Boundary terms in a cluster bound for the t–J model on a chain with triangles, four-rings and five sites per cell at n = 4/5

Spin-½ electrons move on an infinite one-dimensional lattice with sites A, B, C, D and E in each cell, and the operators c are projected so that no site is doubly occupied. Each cell's bonds, with the far end's cell offset in brackets, are of four types:
  α: A–B, A–D, B–E, D–E
  β: A–C, C–E
  γ: B–D
  δ: A–C(1), C–E(1)
Coordination numbers are 4 for A, C and E, and 3 for B and D.

  H = Σ_bonds [−t T_ij + J(S_i·S_j − (1/4) n_i n_j)],

with T_ij = Σ_σ (c†_iσ c_jσ + h.c.), n_i = n_i↑ + n_i↓ and S_i the spin at i. Here t = −1 and J = 0.2. There are n = 4/5 electrons per site, or 4 per cell, and e is the ground-state energy per site.

Take the cluster A0 B0 C0 D0 E0 C1, with sites numbered 1 to 6 in that order. Sites are named by position, so B1 is site B of cell 1. Which equalities between the means of equivalent operators raise its lower bound on e most, once the weights of H's own terms are optimized?

Bounds are rounded outwards (lower ones down, upper ones up). Gaps and percentages come from the printed numbers.

Averaging a ground state over the lattice's symmetries keeps its energy and gives equivalent terms equal means. The equivalent sites are A ~ E and B ~ D. So if a cluster operator h has the same total coefficient, for each type of term, as one cell of H − μ Σ n_i, then 5e − 4μ = ⟨h⟩, which is at least the lowest level λ of h over all sectors of particle number and Sᶻ. Each bound has its own best μ, and a cluster's means refer to a mixture of the lowest states of h with the right density. The cluster has the bonds α 12 14 25 45, β 13 35, γ 24, δ 16. Equal weights give
  h = (T_12 + T_13 + T_14 + T_24 + T_25 + T_35 + T_45) + 2 T_16 + 0.2(S_1·S_2 + S_1·S_3 + S_1·S_4 + S_2·S_4 + S_2·S_5 + S_3·S_5 + S_4·S_5) − 0.05(n_1 n_2 + n_1 n_3 + n_1 n_4 + n_2 n_4 + n_2 n_5 + n_3 n_5 + n_4 n_5) + 0.4 S_1·S_6 − 0.1 n_1 n_6 − μ[(n_1 + n_2 + n_4 + n_5) + 0.5(n_3 + n_6)],
and e ≥ −0.75094 at μ ≈ 1.81. The largest sector has 90 states. Some of the means that should agree are (uncertified)
  T_12 −0.350, T_25 −0.147;
  S_1·S_2 −0.079, S_2·S_5 −0.276;
  n_1 n_2 0.506, n_2 n_5 0.782;
  T_13 −0.361, T_35 −0.161;
  S_1·S_3 −0.097, S_3·S_5 −0.347;
  n_1 n_3 0.493, n_3 n_5 0.766;
  n_1 0.615, n_5 0.906;
  n_3 0.851, n_6 0.621.
The optimized weights, at μ = 1.95, round to
  h = 2.17(T_12 + T_14)/2 + 1.83(T_25 + T_45)/2 + 1.19 T_13 + 0.81 T_35 + T_24 + 2 T_16 + 0.28(S_1·S_2 + S_1·S_4)/2 + 0.52(S_2·S_5 + S_4·S_5)/2 + 0.12 S_1·S_3 + 0.28 S_3·S_5 + 0.2 S_2·S_4 + 0.4 S_1·S_6 + 0.62(n_1 n_2 + n_1 n_4)/2 − 0.82(n_2 n_5 + n_4 n_5)/2 − 0.04 n_1 n_3 − 0.06 n_3 n_5 − 0.05 n_2 n_4 − 0.1 n_1 n_6 − 3.6 n_1 − 0.3 n_5 − 3.9(n_2 + n_4)/2 − 0.85 n_3 − 1.1 n_6.
With 0, 1, 2, … electrons the lowest levels are about 0.00, −5.44, −8.17, −10.40, −11.427, −11.430, −10.86. The proved minimum gives e ≥ [−11.42956 + 1.95 × 4]/5 ≥ −0.72592. A separate certificate, not shown, has less rounded coefficients, and its own minimum over all particle numbers gives −0.72565.

Upper bounds come from trial states. Uncorrelated sites, filled at random, have energy −0.0576. A Fermi sea with one fixed spin direction on each site (a net spin of 0.40 per site) gives e ≤ −0.60564. Matrix-product states of bond dimension 16, 40 and 100 give e ≤ −0.64603, −0.64844 and −0.64891. A gap is the distance from a lower bound to −0.64891, relative to the energy −0.0576 + 0.64891 = 0.59131 gained over the uncorrelated sites.

If operators F and G are equivalent in the lattice, a multiple of F − G may be added to h, and the best one forces ⟨F⟩ = ⟨G⟩. Below, operators are averaged over the permutations generated by (2 4). We write S_ij = ½ c†_i σ c_j + h.c. (σ being the Pauli matrices). For the five types of operator whose means disagree most, among simple ones on up to three orbitals, imposing just the most violated relation gives
  S_2·S_35 − S_2·S_13, with mean 0.030: e ≥ −0.72407;
  S_3·S_25 − S_3·S_12, with mean 0.027: e ≥ −0.72363;
  n_5 S_2·S_3 − n_1 S_2·S_3, with mean 0.023: e ≥ −0.72320;
  n_3 S_2·S_5 − n_3 S_1·S_2, with mean 0.017: e ≥ −0.72455;
  n_1 S_2·S_5 − n_5 S_1·S_2, with mean 0.015: e ≥ −0.72496.
Each step below makes such trials and keeps the best, reoptimizing all coefficients. An arrow is a translation, and ~ another symmetry.
step | F | G | their sites | ⟨F⟩, ⟨G⟩ before | both after | lower bound | its rise as a share of the starting gap
1 | n_5 S_2·S_3 | n_1 S_2·S_3 | E0 B0 C0 ~ A0 B0 C0 | 0.094, 0.071 | 0.034 | −0.72320 | 3.2%
2 | n_1 S_2·S_5 | n_5 S_1·S_2 | A0 B0 E0 ~ E0 A0 B0 | 0.017, −0.0004 | 0.014 | −0.72189 | 1.7%
3 | n_2 S_3·S_5 | n_2 S_1·S_3 | B0 C0 E0 ~ B0 A0 C0 | −0.019, −0.028 | −0.020 | −0.72145 | 0.6%
4 | n_3 S_2·S_5 | n_3 S_1·S_2 | C0 B0 E0 ~ C0 A0 B0 | 0.019, 0.004 | 0.012 | −0.72080 | 0.8%
5 | n_1 S_3·S_5 | n_5 S_1·S_3 | A0 C0 E0 ~ E0 A0 C0 | −0.009, −0.020 | −0.011 | −0.72047 | 0.4%
6 | n_1 T_23 | n_5 T_23 | A0 B0 C0 ~ E0 B0 C0 | −0.140, −0.144 | −0.123 | −0.72019 | 0.4%
7 | S_5·S_24 | S_1·S_24 | E0 B0 D0 ~ A0 B0 D0 | −0.046, −0.050 | −0.047 | −0.72009 | 0.1%
8 | S_2·S_35 | S_2·S_13 | B0 C0 E0 ~ B0 A0 C0 | 0.017, 0.013 | 0.009 | −0.71998 | 0.1%

At step 6 the largest mismatch, 0.004 between S_5·S_24 and S_1·S_24, would have gained 0.00008, against 0.00028 for the one kept.

Optimizing the weights of H's terms imposes 8 relations and gives −0.72565. Whole families add to that:
family | more relations | lower bound | share of that gap closed
+ n_k S_i·S_j | 7 | −0.72039 | 6.9%
+ S_k·S_ij | 7 | −0.72110 | 5.9%
+ the families on up to three orbitals together | 23 | −0.71964 | 7.8%
The single families' largest mismatches at the optimized weights are n_5 S_2·S_3 0.094 against n_1 S_2·S_3 0.071; S_2·S_35 −0.011 against S_2·S_13 −0.041.
The families n_k T_ij and n_k n_i n_j, with nine relations in all, gain next to nothing alone and have no row. The last row took 0.3 s from a warm start, and the eight chosen relations reach 94% of its gain over their starting point.

The gap 0.07073 of the best bound splits among the terms of H by the difference of their uncertified means:
term | coefficient per site | mean in the bound | in the best trial state | part of the gap
T_ij on α bonds | 0.8 | −0.3322 | −0.4042 | −0.0576
S_i·S_j on α bonds | 0.16 | −0.0004 | 0.0918 | 0.0148
n_i n_j on α bonds | −0.04 | 0.6091 | 0.5756 | 0.0013
T_ij on β bonds | 0.4 | −0.3638 | −0.2564 | 0.0430
S_i·S_j on β bonds | 0.08 | −0.0274 | 0.0563 | 0.0067
n_i n_j on β bonds | −0.02 | 0.5778 | 0.6590 | −0.0016
T_ij on γ bonds | 0.2 | −0.3253 | −0.4380 | −0.0225
S_i·S_j on γ bonds | 0.04 | 0.1687 | 0.1405 | −0.0011
n_i n_j on γ bonds | −0.01 | 0.6747 | 0.5620 | 0.0011
T_ij on δ bonds | 0.4 | −0.4203 | −0.2019 | 0.0874
S_i·S_j on δ bonds | 0.08 | −0.3212 | −0.3040 | 0.0014
n_i n_j on δ bonds | −0.02 | 0.5661 | 0.6681 | −0.0020
These approximate parts add up to 0.0709.

Result: −0.71964 ≤ e ≤ −0.64891, a gap of 12%. The lower bound comes from adding the families on up to three orbitals together, by a separate certificate that is not shown. The best mean-field energy found, −0.60564, is too high by 0.04327 to 0.11400.